Casimir bounds for spins 2 and 5/2 on a polyhedron of 8 triangles and 6 quadrilaterals

Sites 1, 2, 3, 6…12 have spin s = 5/2; sites 4, 5 have spin s = 2. H = Σ J Sᵢ·Sⱼ over 24 bonds:
J = 4 on 3–4, 4–10, 5–6, 5–11
J = 2 on 1–2, 3–8, 6–8, 7–12, 9–10, 9–11
J = 1 on 1–9, 1–10, 2–3, 2–8, 3–6, 3–10, 4–5, 6–7, 6–11, 7–8, 8–9, 9–12, 10–11, 11–12
Bound E₀, the lowest of its 1.5×10⁹ energies, by splitting H into solvable pieces.

Bounds, including those in the coupled state's steps, are rounded outwards (lower ones down, upper ones up). Gaps, the slack and its shares come from the printed numbers.

If H is a sum of pieces, E₀ is at least the sum of their lowest eigenvalues. S(A) sums the spins on the sites A, so S(A)² = Σ s(s+1) + 2Σ Sᵢ·Sⱼ. Two such spins of sizes a and b, coupled to c (written a ⊗ b → c), have S(A)·S(B) = [c(c+1) − a(a+1) − b(b+1)]/2. Images are under the 4 symmetries generated by (1 2)(3 10)(6 11)(7 12)(8 9) and (1 7)(2 12)(3 11)(4 5)(6 10)(8 9).

Minimizing each bond, E₀ ≥ −6×2×(5/2)×(5/2 + 1) − 13×(5/2)×(5/2 + 1) − 4×4×2×(5/2 + 1) − 2×(2 + 1) = −336.75. That would need S₈·S(2,3,6,7,9) = −5×8.75 = −43.75, below its minimum −33.75.

A star is a site with some of its neighbours. A linear program shares the couplings among stars:
  0.5 S₃·S(4,6,8,10) ≥ −0.5×(5/2)×(19/2 + 1) = −13.125; likewise S₆·S(3,5,8,11), S₁₀·S(3,4,9,11) and S₁₁·S(5,6,9,10)
  S₈·S(2,3,6,7) ≥ −(5/2)×(10 + 1) = −27.5; likewise S₉·S(1,10,11,12)
  0.5 S₄·S(3,5,10) ≥ −0.5×2×(7 + 1) = −8; likewise S₅·S(4,6,11)
  0.5 S₈·S(3,6,9) ≥ −0.5×(5/2)×(15/2 + 1) = −10.625; likewise S₉·S(8,10,11)
  S₁·S(2,10) ≥ −(5/2)×(5 + 1) = −15; likewise S₂·S(1,3), S₇·S(6,12) and S₁₂·S(7,11)
  3 S₄·S(3,10) ≥ −3×2×(5 + 1) = −36; likewise S₅·S(6,11)
Pairs in several pieces get their full J: 2×1 = 2 on 1–2; 3 + 2×0.5 = 4 on 3–4; 2×0.5 = 1 on 3–6, 3–10, 4–5, 8–9; 1 + 2×0.5 = 2 on 3–8 (and pairs equivalent by symmetry). So E₀ ≥ −4×13.125 − 2×27.5 − 2×8 − 2×10.625 − 4×15 − 2×36 = −276.75. No weights do better: ⟨Sᵢ·Sⱼ⟩ = −8.75 on 1–2, 7–12; −6.25 on 1–9, 1–10, 2–3, 2–8, 3–10, 6–7, 6–11, 7–8, 8–9, 9–12, 11–12; −6 on 3–4, 4–10, 5–6, 5–11; −6.5 on 3–6, 10–11; −7.5 on 3–8, 6–8, 9–10, 9–11; −4 on 4–5 obeys all such inequalities at this energy. But it makes S(3,6,8)² = 26.25 + 2×(−6.5 − 2×7.5) = −16.75, below its minimum 0.75.

Adding triangles:
  0.5 S₄·S(3,5,10) ≥ −0.5×2×(7 + 1) = −8; likewise S₅·S(4,6,11)
  0.5 S(1,9,10)² ≥ 0.5×(1/2)×(3/2) = 0.375; likewise S(2,3,8)², S(6,7,8)² and S(9,11,12)²
  0.5 S(3,4,10)² ≥ 0; likewise S(5,6,11)²
  0.5 S(3,6,8)² ≥ 0.5×(1/2)×(3/2) = 0.375; likewise S(9,10,11)²
  2.5 S₄·S(3,10) ≥ −2.5×2×(5 + 1) = −30; likewise S₅·S(6,11)
  2 S₁·S₂ ≥ −2×(5/2)×(5/2 + 1) = −17.5; likewise S₇·S₁₂
  S₈·S₉ ≥ −(5/2)×(5/2 + 1) = −8.75
Pairs in several pieces get their full J: 2.5 + 1 + 0.5 = 4 on 3–4; 2×1 = 2 on 3–8; 2×0.5 = 1 on 4–5 (and pairs equivalent by symmetry). Subtract the squares' s(s+1) terms, 1×6 + 11×8.75 = 102.25. So E₀ ≥ −2×8 + 4×0.375 + 2×0.375 − 2×30 − 2×17.5 − 8.75 − 102.25 = −219.75. Bicliques such as S(1,3)·S(2,10) gain nothing.

S(A)², S(B)² and S(A)·S(B) commute, so mixed pieces are solvable too, bonded or not:
  0.66 S₁·S(2,9,10) + 0.15 S(2,9,10)² is least at 5/2 ⊗ 11/2 → 3: 0.66×(−16.25) + 0.15×35.75 = −5.3625 [4 images]
  −0.3 S₃·S(1,9,10) + 0.17 S(1,9,10)² is least at 5/2 ⊗ 3/2 → 4: −0.3×3.75 + 0.17×3.75 = −0.4875 [4 images]
  0.5 S₈·S(3,6,9) + 0.15 S(3,6,9)² is least at 5/2 ⊗ 7/2 → 1: 0.5×(−11.25) + 0.15×15.75 = −3.2625 [2 images]
  4 S₄·S(3,10) + 0.8 S(3,10)² is least at 2 ⊗ 5 → 3: 4×(−12) + 0.8×30 = −24 [2 images]
  0.86 S₈·S(3,6) + 0.35 S(3,6)² is least at 5/2 ⊗ 3 → 1/2: 0.86×(−10) + 0.35×12 = −4.4 [2 images]
  0.68 S₁·S₂ ≥ −0.68×(5/2)×(5/2 + 1) = −5.95; likewise S₇·S₁₂
  −0.3 S₁·S₈ ≥ −0.3×(5/2)×(5/2) = −1.875; likewise S₂·S₉, S₇·S₉ and S₈·S₁₂
  S₄·S₅ ≥ −2×(2 + 1) = −6
Pairs in several pieces get their full J: 0.68 + 2×0.66 = 2 on 1–2; 0.3 − 0.3 = 0 on 1–3, 1–8, 3–9; 0.66 + 0.34 = 1 on 1–9, 1–10; 0.7 + 0.3 = 1 on 3–6; 0.86 + 0.5 + 0.34 + 0.3 = 2 on 3–8; 1.6 − 2×0.3 = 1 on 3–10; 2×0.5 = 1 on 8–9 (and pairs equivalent by symmetry). Subtract the squares' s(s+1) terms, 9.34×8.75 = 81.725. So E₀ ≥ −4×5.3625 − 4×0.4875 − 2×3.2625 − 2×24 − 2×4.4 − 2×5.95 − 4×1.875 − 6 − 81.725 = −193.85.

Any state's mean energy bounds E₀ from above. A collinear state with 2, 3, 5, 7, 9, 10 down frustrates 2–3, 3–10, 6–8, 6–11, 9–10, 11–12 and gives −4×20 − 4×12.5 − 9×6.25 − 4 + 4×6.25 + 2×12.5 = −140.25. In a coupled state Sᵢ acts as gᵢS(A) (projection theorem), with g = 1 at first. Joining A to B adds the energy K times the product S(A)·S(B), where K = Σ J gᵢgⱼ over the bonds between them:
  Align S(2,9) to 5: g = 1/2.
  Align S(3,10) to 5: g = 1/2, inner bonds 1×6.25 = 6.25.
  Align S(6,11) to 5: g = 1/2, inner bonds 1×6.25 = 6.25.
  Align S(8,12) to 5: g = 1/2.
  S₅ with S(6,11), 2 ⊗ 5 → 3: product (12 − 6 − 30)/2 = −12, K = 2×4×(1/2) = 4, energy −48; g scales by (6 − 12)/12 = −1/2 and 3/2.
  S(3,10) with S₄, 5 ⊗ 2 → 3: product (12 − 30 − 6)/2 = −12, K = 2×4×(1/2) = 4, energy −48; g scales by (30 − 12)/12 = 3/2 and −1/2.
  S₇ with S(8,12), 5/2 ⊗ 5 → 5/2: product (8.75 − 8.75 − 30)/2 = −15, K = 1×(1/2) + 2×(1/2) = 1.5, energy −22.5; g scales by (8.75 − 15)/8.75 = −5/7 and 12/7.
  S(3,4,10) with S(7,8,12), 3 ⊗ 5/2 → 11/2: product (35.75 − 12 − 8.75)/2 = 7.5, K = 2×(3/4)×(6/7) = 9/7, energy 135/14; g scales by (12 + 7.5)/35.75 = 6/11 and 5/11.
  S(3,4,7,8,10,12) with S(5,6,11), 11/2 ⊗ 3 → 5/2: product (8.75 − 35.75 − 12)/2 = −19.5, K = 2×1×(9/22)×(3/4) + 1×(−1/2)×(−3/11) + 1×(−25/77)×(3/4) + 2×(30/77)×(3/4) + 1×(30/77)×(3/4) = 213/154, energy −8307/308; g scales by (35.75 − 19.5)/8.75 = 13/7 and −6/7.
  S₁ with S(3…8,10,11,12), 5/2 ⊗ 5/2 → 5: product (30 − 8.75 − 8.75)/2 = 6.25, K = 1×(117/154) = 117/154, energy 2925/616; g scales by 1/2 and 1/2.
  S(1,3…8,10,11,12) with S(2,9), 5 ⊗ 5 → 0: product (0 − 30 − 30)/2 = −30, K = 2×(1/2)×(1/2) + 1×(1/2)×(1/2) + 1×(117/308)×(1/2) + 3×1×(195/539)×(1/2) + 2×(117/308)×(1/2) + 2×(−9/28)×(1/2) = 6645/4312, energy < −46.231.
So E₀ ≤ 2×6.25 − 2×48 − 22.5 + 135/14 − 8307/308 + 2925/616 − 46.231 < −164.81, with S = 0.

method | certified E₀ | relative gap to −174.43
24 bonds | ≥ −336.75 | 93%
+ 180 stars | ≥ −276.75 | 59%
+ 8 triangles | ≥ −219.75 | 26%
+ 13 bicliques | ≥ −219.75 | 26%
21 pieces as above | ≥ −193.85 | 11%
best mixed pieces found on pairs, ≤ 6 connected sites, stars or bicliques (0.3 s) | ≥ −187.22 | 7.3%
SDP, ⟨O†O⟩ ≥ 0 for O linear in the spins (21 moments, <0.1 s) | ≥ −209.26 | 20%
SDP, O quadratic (612 moments, 0.5 s) | ≥ −177.16 | 1.6%
collinear | ≤ −140.25 | 20%
coupled | ≤ −164.81 | 5.5%
matrix-product state (80 multiplets kept, S = 0, 4 s) | ≤ −174.43 | 0

Uncertified ⟨Sᵢ·Sⱼ⟩, averaged over images, in the matrix-product state (coupled state in brackets): −7.71 (−7.50) on 1–2, −5.95 (−6.46) on 1–9, 0.34 (−0.47) on 1–10, −5.60 (−6.00) on 3–4, −5.29 (−5.98) on 3–6, −2.54 (−0.44) on 3–8, 4.54 (6.25) on 3–10, −3.34 (−2.66) on 4–5, −6.35 (−5.43) on 8–9. The last split's slack, −174.43 + 193.85 = 19.42, divides among its pieces by how far their means in that state (from unrounded correlations) exceed their minima:
piece | mean | minimum | share with images
0.86 S₈·S(3,6) + 0.35 S(3,6)² | −1.94 | −4.4 | 25%
−0.3 S₃·S(1,9,10) + 0.17 S(1,9,10)² | 0.40 | −0.4875 | 18%
0.66 S₁·S(2,9,10) + 0.15 S(2,9,10)² | −4.59 | −5.3625 | 16%
S₄·S₅ | −3.3 | −6 | 14%
0.5 S₈·S(3,6,9) + 0.15 S(3,6,9)² | −2.34 | −3.2625 | 10%
0.68 S₁·S₂ | −5.24 | −5.95 | 7%
−0.3 S₁·S₈ | −1.61 | −1.875 | 5%
4 S₄·S(3,10) + 0.8 S(3,10)² | −23.56 | −24 | 5%